Choosing moments to bound the energy of an acyclic C₁₁H₁₃ anion in the Hubbard model

The neutral parent is C₁₁H₁₃, with the SMILES [CH2]C=C(C(=C)C=C)C(=C)C=C. Its 11 carbons, numbered in that order, have one π orbital each, and the 10 bonds are 1–2–3–4–5, 6–7, 8–9, 10–11, 3–8, 4–6 and 8–10. The Hamiltonian is H = −t Σ hᵢⱼ + U Σ nᵢ↑nᵢ↓, where hᵢⱼ = Σσ (c†ᵢσ cⱼσ + h.c.) hops along a bond. Here t = 1 and U = 1, so energies are in units of t.

E₀ is the lowest energy of this finite lattice model with 12 π electrons. Which of nine families of constraints raise a lower bound on it most?

Bounds are rounded outwards (lower ones down, upper ones up). Unless stated otherwise, gaps and percentages come from the printed numbers.

The Hückel levels are ±2.222, ±1.618, ±1.240, ±0.726, ±0.618 and 0, so 12 free electrons close a shell below a gap of 0.618, at a total of −12.85. With the interaction, the best determinant found gives E₀ ≤ −9.5430, and a Lanczos vector of spin 0 over 213,444 determinants gives E₀ ≤ −9.7803. Their difference, 0.2373, serves as the correlation energy.

A ground state makes the matrix ⟨A†B⟩ positive semidefinite for A, B in any list of operators, and has ⟨A†(Σnᵢ − 12)⟩ = 0, so the least ⟨H⟩ under these conditions is a lower bound. The first list has 1, cᵢσ, nᵢ, nᵢ↑nᵢ↓, cᵢ↑cᵢ↓, the spins Sᵢ and their adjoints. Averaging over spin rotations and the symmetry (4↔8, 5↔9, 6↔10, 7↔11) leaves 227 unknown moments, and the bound is −11.8473. No state has the optimal moments found. They make atom 6 empty, single and double with probabilities p₀ = 0.000, p₁ = 1.000 and p₂ = 0.000, for which Cauchy–Schwarz limits √(⟨h₄₆⟩² + ⟨h₆₇⟩²) to √(8p₁)(√p₀ + √p₂) = 0.00, yet they have √(0.810² + 1.824²) = 2.00.

At atom 3 the equations of motion are
  [c₃↑, H] = −c₂↑ − c₄↑ − c₈↑ + n₃↓c₃↑,
  [n₃↓c₃↑, H] = n₃↓c₃↑ − (n₃↓c₂↑ − S⁻₃c₂↓ + c†₂↓c₃↑c₃↓) − (n₃↓c₄↑ − S⁻₃c₄↓ + c†₄↓c₃↑c₃↓) − (n₃↓c₈↑ − S⁻₃c₈↓ + c†₈↓c₃↑c₃↓).
They suggest some of these nine candidates, each taken together with adjoints, spin-rotated images and i ↔ j:
- Hubbard operators: nᵢ↓cᵢ↑ on the 11 atoms
- bond hops: c†ᵢσ cⱼσ′ on the 10 bonds
- spin-dressed electrons: Sᶻᵢcⱼ↑ + S⁻ᵢcⱼ↓ on the 10 bonds
- charge-dressed electrons: nᵢcⱼ↑ on the 10 bonds
- electron triples: cᵢ↑cᵢ↓cⱼ↑ on the 10 bonds
- spin twists: Sᵢ×Sⱼ on the 10 bonds
- distant spin dressings: Sᶻᵢcₖ↑ + S⁻ᵢcₖ↓ on the 12 pairs i, k two bonds apart
- distant hops: c†ᵢσ cₖσ′ on the 12 pairs i, k two bonds apart
- three-site density matrices: ρ ⪰ 0 on the 12 connected triples

Each round tries every candidate left. The table gives the share of the remaining gap that it closes, and the best is kept. A row ends when its family is kept. Nothing tried in round 6 reaches 2%, so we stop there. Figures for sets whose bounds aren't printed use unrounded values.

candidate | round 1 | round 2 | round 3 | round 4 | round 5 | round 6
Hubbard operators | 92%
bond hops | 82% | 7% | 6% | 4% | 3% | 0.3%
spin-dressed electrons | 0% | 63%
charge-dressed electrons | 58% | 37% | 25% | 23% | 22%
electron triples | 0% | 0% | 0% | 0% | 1% | 0.2%
spin twists | 0% | 0% | 0.4% | 0.3% | 0.2% | 0%
distant spin dressings | 0% | 46% | 48%
distant hops | 0% | 0% | 0.3% | 0% | 0% | 0%
three-site density matrices | 79% | 39% | 35% | 32%

round | added | moments | largest block | seconds for the kept set | E₀ ≥ | gap/correlation energy
1 | Hubbard operators | 316 | 14 | 0.2 | −9.9515 | 72%
2 | spin-dressed electrons | 590 | 26 | 0.5 | −9.8443 | 27%
3 | distant spin dressings | 1105 | 39 | 2.3 | −9.8136 | 14%
4 | three-site density matrices | 1456 | 39 | 4.8 | −9.8029 | 9.5%
5 | charge-dressed electrons | 1949 | 51 | 14 | −9.7979 | 7.4%

The spin-dressed electrons work together with the Hubbard operators: they raise the bound by under 0.001 in round 1, but by 0.1072 in round 2. Once the Hubbard operators are in, the gain from bond hops falls from 1.685 to 0.013. Leaving one family out of the final set multiplies its gap by 4.6 (Hubbard operators), 2.4 (spin-dressed electrons), 1.88 (distant spin dressings), 1.46 (three-site density matrices) and 1.28 (charge-dressed electrons).

Here are some uncertified moments of the optima found, beside the symmetry-averaged trial state's. Spin correlations are left out where the energy needn't fix them yet.

moment | round 1 | round 2 | round 5 | trial state
⟨n₁⟩ | 1.159 | 1.181 | 1.196 | 1.204
⟨n₂⟩ | 1.054 | 1.048 | 1.045 | 1.044
⟨n₃⟩ | 1.172 | 1.208 | 1.223 | 1.232
⟨n₄⟩ | 1.053 | 1.049 | 1.044 | 1.040
⟨n₅⟩ | 1.161 | 1.188 | 1.195 | 1.198
⟨n₁↑n₁↓⟩ | 0.249 | 0.287 | 0.306 | 0.316
⟨n₂↑n₂↓⟩ | 0.236 | 0.235 | 0.236 | 0.237
⟨n₃↑n₃↓⟩ | 0.271 | 0.325 | 0.348 | 0.358
⟨n₄↑n₄↓⟩ | 0.240 | 0.242 | 0.242 | 0.242
⟨n₅↑n₅↓⟩ | 0.239 | 0.279 | 0.297 | 0.308
⟨h₁₂⟩ | 1.599 | 1.608 | 1.614 | 1.619
⟨h₂₃⟩ | 1.031 | 1.027 | 1.020 | 1.017
⟨h₃₄⟩ | 0.914 | 0.929 | 0.934 | 0.928
⟨h₄₅⟩ | 1.452 | 1.452 | 1.466 | 1.482
⟨h₄₆⟩ | 0.842 | 0.830 | 0.811 | 0.799
⟨S₁·S₂⟩ | – | −0.315 | −0.312 | −0.311
⟨S₂·S₃⟩ | – | −0.124 | −0.115 | −0.111
⟨S₃·S₄⟩ | – | −0.099 | −0.093 | −0.091
⟨S₄·S₅⟩ | – | −0.259 | −0.256 | −0.260

The mean occupations per one-electron orbital, each rounded on its own, are:

level | round 1 | round 2 | round 5 | trial state
−2.222 | 2.000 | 1.993 | 1.992 | 1.992
−1.618 | 1.994 | 1.987 | 1.987 | 1.986
−1.240 | 1.988 | 1.983 | 1.982 | 1.982
−0.726 | 1.972 | 1.967 | 1.971 | 1.971
−0.618 | 1.965 | 1.961 | 1.967 | 1.967
0.000 | 1.698 | 1.882 | 1.936 | 1.967
0.618 | 0.195 | 0.117 | 0.072 | 0.047
0.726 | 0.131 | 0.064 | 0.043 | 0.038
1.240 | 0.032 | 0.022 | 0.022 | 0.022
1.618 | 0.017 | 0.014 | 0.016 | 0.017
2.222 | 0.008 | 0.009 | 0.011 | 0.011

With the multipliers checked in interval arithmetic, the families kept give −9.7979 ≤ E₀ ≤ −9.7803. For other values of U, here is the bracket with the first list and Hubbard operators, and the share of it that one more family closes.

U | 2 | 4 | 8 | 16
E₀ ≤ | −7.171 | −3.019 | 2.995 | 12.320
E₀ ≥ | −7.669 | −4.032 | 1.555 | 10.691
bond hops | 10% | 10% | 5% | 3%
spin-dressed electrons | 60% | 56% | 56% | 58%
charge-dressed electrons | 27% | 22% | 26% | 40%
electron triples | 0% | 0% | 0% | 0%
spin twists | 0% | 0% | 0% | 0%
distant spin dressings | 40% | 36% | 34% | 32%
distant hops | 0% | 0% | 0% | 0%
three-site density matrices | 45% | 53% | 66% | 80%